Temple's bound with a proved gap for an 11-site piece of the triangular lattice in the Hubbard model

The sites, with one orbital each, lie on a triangular grid:

 1   2   3   4   5
       6   7   8   9
        10  11

The 19 nearest-neighbour bonds are 1–2–3–4–5, 6–7–8–9, 10–11, 2–6, 3–6, 3–7, 4–7, 4–8, 5–8, 5–9, 6–10, 7–10, 7–11 and 8–11. The Hamiltonian is H = −t Σ hᵢⱼ + U Σ nᵢ↑nᵢ↓, where hᵢⱼ = Σσ (c†ᵢσ cⱼσ + h.c.) hops along a bond. Here t = 1 and U = 6, so energies are in units of t.

With five electrons and total spin 1/2, this finite lattice model has 5,445 multiplets, with energies E₀ ≤ E₁ ≤ …. We bound E₀ from both sides, using only products of the Hamiltonian with vectors.

Bounds are rounded outwards: lower ones (including Temple's ρ) down, and upper ones (the mean energies) up. Differences and percentages come from the printed numbers.

Temple's inequality says that a state with mean energy m and variance σ² gives E₀ ≥ m − σ²/(ρ − m), provided that m < ρ ≤ E₁. It follows from ⟨(H − E₀)(H − ρ)⟩ ≥ 0. A Ritz value for E₁ is an upper bound, so it can't serve as ρ. But the repulsion is positive, so no level Eⱼ falls as U grows, and at U = 0 all are known. The one-electron levels are −3.98854, −2.30805, −1.48107, −0.65687, −0.13976, 0.54932, 1, 1.22733, 1.67425, 2 and 2.12338. Listing their occupations from the lowest up, the free doublets begin:

level | occupations | energy
E₀ | 221 | −14.07425
E₁ | 2201 | −13.25005
E₂ | 212 | −13.24727
E₃ | 22001 | −12.73294
E₄–E₅ | 2111 | −12.42307
E₆ | 220001 | −12.04386
E₇–E₈ | 21101 | −11.90596
E₉ | 2102 | −11.59887
E₁₀ | 2021 | −11.59609
E₁₁ | 2200001 | −11.59318
E₁₂ | 122 | −11.56678
E₁₃ | 22000001 | −11.36585

The free E₁ gives ρ = −13.251, but at U = 6 the best trial state has m = −12.013261, which is above it. So start from E₁₃ ≥ −11.366 and raise U in steps, with the start and the steps planned from the numerical low spectrum up to the final U. Eⱼ ≥ x means that at most j levels lie below x, so finding i of them in a window under x leaves at most j − i below the window, there and at all larger U. Residuals verify each value to 10⁻⁴ (0.3 s in all, without the planning).

U | known | eigenvalues found below that | conclusion
0.35 | E₁₃ ≥ −11.366 | −11.3698, −11.3919, −11.3981, −11.4117 | E₉ ≥ −11.412
0.9 | E₉ ≥ −11.412 | −11.4248, −11.4648, −11.5631 | E₆ ≥ −11.564
1.65 | E₆ ≥ −11.564 | −11.5680, −11.6752 | E₄ ≥ −11.676
2.3 | E₄ ≥ −11.676 | −11.6982 | E₃ ≥ −11.699
3.8 | E₃ ≥ −11.699 | −11.7147 | E₂ ≥ −11.715
4.3 | E₂ ≥ −11.715 | −11.7323 | E₁ ≥ −11.733

So ρ = −11.733 is valid at U = 6, whereas such a chain from E₇ or E₉ is estimated to end near −12.14 or −12.00. The trial states are Lanczos vectors grown from the free ground doublet, which has Σ⟨nᵢ↑nᵢ↓⟩ = 0.003 + 0.060 + 0.059 + 0.038 + 0.072 + 0.074 + 0.077 + 0.102 + 0.030 + 0.036 + 0.026 = 0.577, and so m ≈ −14.07425 + 6×0.577. The tridiagonal matrix begins with −10.61, −0.40, 6.59, −0.03, 1.53 on its diagonal and 3.75, 4.49, 6.88, 6.05 beside it. Lehmann's bound is Temple's for the vector of the same Krylov space that makes it highest. Widths are shares of the 1.40 that m gains in all.

Lanczos steps | m ≥ E₀ | σ² | ρ − m | Temple | width | Lehmann | width
0 | −10.611 | 14.0 | −1.122 | no bound | – | no bound | –
1 | −11.839 | 1.956 | 0.106 | −30.3 | 1319% | −29.5 | 1262%
2 | −11.953 | 0.313 | 0.220 | −13.38 | 102% | −13.18 | 88%
3 | −11.987 | 0.133 | 0.254 | −12.52 | 38% | −12.34 | 25%
4 | −12.001 | 0.0674 | 0.268 | −12.26 | 19% | −12.15 | 11%
6 | −12.010 | 0.0164 | 0.277 | −12.070 | 4.3% | −12.038 | 2.0%
8 | −12.0123 | 0.00357 | 0.2793 | −12.026 | 0.98% | −12.0187 | 0.46%
10 | −12.0129 | 0.00115 | 0.2799 | −12.0171 | 0.30% | −12.0148 | 0.14%
12 | −12.01312 | 0.000415 | 0.28012 | −12.0147 | 0.11% | −12.01368 | 0.040%
15 | −12.013228 | 0.000154 | 0.280228 | −12.01378 | 0.039% | −12.01337 | 0.010%
20 | −12.013261 | 0.0000043 | 0.280261 | −12.013277 | 0.0011% | −12.013269 | 0.00057%

Taking E₀ ≈ −12.013261, after four steps the upper bound is off by 0.012 and Temple's by 0.25. The inequality allows the admixed states to sit at ρ, 0.280 above E₀, while their typical excitation energy σ²/(m − E₀) is 0.0674/0.012 ≈ 5.6. The numerical E₁ ≈ −11.416 in place of ρ would narrow Temple's last bracket by a factor of 2.13. Temple's last bound is −12.013277, and Lehmann's best gives −12.013269 ≤ E₀ ≤ −12.013261. This doublet is nondegenerate, with the next at least 0.280261 higher.